Closed-walk bounds for the Kitaev model on a modulated hyperoctagon lattice, K = (2, 1)

Spins 1/2, with their three Pauli matrices Γ, sit on an infinite hyperoctagon lattice with a periodic pattern of couplings. Its 3D cell has four sites (A, B1 to B3), and B2(0,0,1) is B2 shifted by (0,0,1) cells. Each cell's six bonds form two symmetry classes:
class 1, K₁ = 2: A–B1, A–B2, A–B3 (making three-arm stars)
class 2, K₂ = 1: B1–B2(0,0,1), B1–B3(0,−1,0), B2–B3(−1,−1,−1) (making chains)
A site uses a different Γ for each of its bonds in H = Σ K ΓᵢΓⱼ. Bound the ground-state energy per site, e, without assuming a flux sector.

Bounds are rounded outwards (lower ones down, upper ones up). Gaps come from the printed bounds.

Kitaev's mapping turns H into free Majorana fermions with conserved bond signs uᵢⱼ = −uⱼᵢ = ±1. For the best signs, e = −⟨|ε|⟩/2, averaged over the eigenvalues ε of Mᵢⱼ = iKuᵢⱼ. Row sums show |ε| ≤ 6. The moments μₙ = ⟨εⁿ⟩ count closed walks, and odd loops cancel against their reverses. Let w₁, w₂, w₃, w₄ be the mean product of iu around these loops, from −1 (π flux) to 1:
w₁: A–B1–B2(0,0,1)–A(0,0,1)–B3(0,0,1)–B1(0,1,1)–A(0,1,1)–B2(0,1,1)–B1(0,1,0)–B3, three decagons a cell
w₂: A–B1–B3(0,−1,0)–B2(1,0,1)–B1(1,0,0)–A(1,0,0)–B2(1,0,0)–B3(0,−1,−1)–B1(0,0,−1)–B2, three decagons a cell
w₃: A–B2–B1(0,0,−1)–B3(0,−1,−1)–B2(1,0,0)–A(1,0,0)–B1(1,0,0)–B2(1,0,1)–A(1,0,1)–B3(1,0,1)–B1(1,1,1)–A(1,1,1)–B2(1,1,1)–B3, three 14-site loops a cell
w₄: A–B1–B3(0,−1,0)–B2(1,0,1)–A(1,0,1)–B3(1,0,1)–B1(1,1,1)–B2(1,1,2)–B3(0,0,1)–B1(0,1,1)–A(0,1,1)–B2(0,1,1)–B1(0,1,0)–B3, three 14-site loops a cell
With ΣK² = 12 at A and 6 at B1,
  μ₂ = 15/2
  μ₄ = 201/2
  μ₆ = 1491
  μ₈ = 46185/2
  μ₁₀ = 368385 + 960w₁ + 240w₂
  μ₁₂ = 6014421 + 57600w₁ + 14400w₂
  μ₁₄ = 100043766 + 2188032w₁ + 560112w₂ + 5376w₃ + 1344w₄

Cauchy–Schwarz gives e ≥ −√μ₂/2 ≥ −1.3694. An even polynomial that touches t = |ε| from above at 3/2 and 4 uses more:
  20880 + 13465t² − 680t⁴ + 16t⁶ − 31944t = (2t − 3)²(t − 4)²(145 + 44t + 4t²) ≥ 0.
Averaging gives 31944⟨|ε|⟩ ≤ 154767/2 for any flux. So e ≥ −51589/42592 > −1.2113.

For a trial sector, take u = 1 along each bond as listed, but −1 on A–B2, repeated in every cell. Then w₁ = 1, w₂ = 1, w₃ = 1 and w₄ = 1, and this sector has μ₄ = 201/2 and μ₆ = 1491. Hölder's inequality gives e ≤ −√(μ₂³/μ₄)/2 ≤ −1.0244, and polynomials under |ε| of degree 8, 12, 16, 20 and 32 give −1.0950, −1.1444, −1.1574, −1.1620 and −1.1693. An uncertified band sum is −1.1740.

Any even polynomial above |ε| on [0, 6] bounds e from below once every loop is given its worst flux. A linear program picks one of each degree, and Sturm's theorem checks it. The last two columns describe the uncertified optimum, and like the gap they use the loop relations.
degree | loop types | e ≥ | with loop relations | relative gap to −1.1693 | touches at t | w₁, w₂, w₃, w₄
2 | 0 | −1.3694 | −1.3694 | 17% | 2.7 | –
4 | 0 | −1.3114 | −1.3114 | 12% | 2.4, 6.0 | –
6 | 0 | −1.2077 | −1.2077 | 3.3% | 1.3, 3.9 | –
8 | 0 | −1.2005 | −1.2005 | 2.7% | 1.2, 3.8, 6.0 | –
10 | 2 | −1.1886 | −1.1886 | 1.7% | 1.0, 3.4, 4.2 | 1, 1
12 | 2 | −1.1875 | −1.1875 | 1.6% | 1.0, 3.3, 4.1, 6.0 | 1, 1
14 | 4 | −1.1840 | −1.1840 | 1.3% | 0.9, 2.4, 3.7, 4.3 | 1, 1, 1, 1
16 | 13 | −1.1836 | −1.1833 | 1.2% | 0.9, 2.2, 3.6, 4.3, 6.0 | 1, 1, 1, 1
18 | 34 | −1.1821 | −1.1801 | 0.92% | 0.7, 1.6, 3.4, 3.9, 4.4 | 1, 1, 1, 1
20 | 67 | −1.1821 | −1.1796 | 0.88% | 0.7, 1.5, 3.3, 3.9, 4.4, 6.0 | 1, 1, 1, 1
The 2518 loop relations at degree 20 are among the linear inequalities that follow when two loops' signs fix that of a third.

The best lower bound is the table's entry for degree 20 with loop relations, from a separate polynomial that isn't printed. So −1.1796 ≤ e ≤ −1.1693. The 0.0103 between the bounds is too wide for this energy argument to fix the sign of w₁, w₂ or w₃. Only w₁, w₂ and w₃ were tested in this way.